Delsarte–Yudin bounds for 56 pure states on ℂP⁴ with the Gaussian core exp(−2.5r²)

N = 56 pure states of a system with 5 levels act as classical particles. Unit vectors x and y have the distance r = √(1 − |⟨x,y⟩|²). The energy E sums exp(−2.5r²) over all 1540 pairs, and E₀ is its minimum.

Bounds are rounded outwards (lower ones down, upper ones up). Gaps come from the printed bounds.

With t = |⟨x,y⟩|², a pair has f(t) = exp(2.5t − 2.5). The zonal polynomials of ℂP⁴ are P₁ = (5t − 1)/4, P₂ = (21t² − 12t + 1)/10, P₃ = (84t³ − 84t² + 21t − 1)/20, P₄ = (330t⁴ − 480t³ + 216t² − 32t + 1)/35, … By the addition theorem, each structure factor S_k = 1 + (1/28) Σ_pairs P_k(t) is a sum of squares. For h = Σ c_k P_k,
E = 1568 c₀ − 28 h(1) + Σ_pairs (f − h) + 28 Σ_(k≥1) c_k S_k,
so E₀ ≥ 1568 c₀ − 28 h(1) if h ≤ f and c₁, c₂, … ≥ 0.

Where should h touch f? The uniform moments are ⟨t^j⟩ = 1/5, 1/15, 1/35, … If S₁ to S_m vanished, a particle's 55 partners would have Σ t^j = 56⟨t^j⟩ − 1 = 51/5, 41/15, 3/5, … up to j = m. Rule m, the Gauss or Radau quadrature for these sums, puts w partners at each root t of a polynomial. As f's derivatives are nonnegative, its Hermite interpolant there is an h ≤ f. Each has c_k ≥ 0, and proves E₀ ≥ 28 Σ w f. The last column is the rule's own 1 + Σ w P_(m+1)(t), which no real configuration can make negative. All entries are calculated from the unrounded t and w.
m | polynomial | t (w) | f(t) | lower bound | S_(m+1)
1 | 275t − 51 | 0.185 (55) | 0.1305 | 200.97 | −1.8
2 | t(153t − 41) | 0 (16.94), 0.268 (38.06) | 0.08208, 0.1604 | 209.880 | 0.56
At m = 3, 651t² − 72t − 19 has a root outside (0, 1). Rule 2 has S₄ = 1.9, S₅ = 0.37, S₆ = 1.2, S₇ = 0.98, S₈ = 1.0, and nothing negative up to k = 14, so by duality those degrees add nothing.

For an explicit h of degree 2, round the nodes to 0, 0.25, 0.25 (doubled where h is tangent). Calculated unrounded and shown to 6 decimals, f's divided differences are
order 0: 0.082085, 0.153355, 0.153355
order 1: 0.28508, 0.383387
order 2: 0.39323
h = 0.082085 + 0.28508t + 0.39323t(t − 0.25)
= 0.082085 + 0.186772t + 0.39323t²
= 0.145655 + 0.32918 P₁ + 0.187252 P₂.
Here f − h = t(t − 0.25)² f⁽³⁾(ξ)/6 ≥ 0, h(1) = 0.66209 and E₀ ≥ 209.84.

The best of 1000 numerical descents has, numerically, 6 kinds of site (18 + 9 + 9 + 9 + 9 + 2), with t from 0 to 0.321. Its verified energy gives 209.880 ≤ E₀ ≤ 210.260. Random positions average 229.38, so the correlation energy (the amount that the upper bound saves) is 19.12. Relative to the correlation energy, the gap is 49% at degree 1 and 2.0% at 2.

Of the remaining gap of 0.380, Σ (f − h) supplies 57.5% (all shares are uncertified, and from unrounded values). Here the trial's pairs are assigned to the relaxed optimum's nearest shell in t:
r | partners, relaxed | partners, trial | share of gap
0.856 | 38.1 | 38.29 | 44.0%
1.000 | 16.9 | 16.71 | 13.5%
The S_k supply 42.5%. Forbidding P_k at degree 2 adds the last column to the relative gap. A 0 means zero within the solvers' tolerance.
k | c_k | relaxed S_k | trial S_k | share of gap | loss
1 | 0.332 | 0 | 0.00018 | 0.5% | 437%
2 | 0.193 | 0 | 0.029 | 42.0% | 47%

No slack term can exceed the gap, so a ground state has S₁ ≤ 0.380/(28c₁) ≤ 0.041.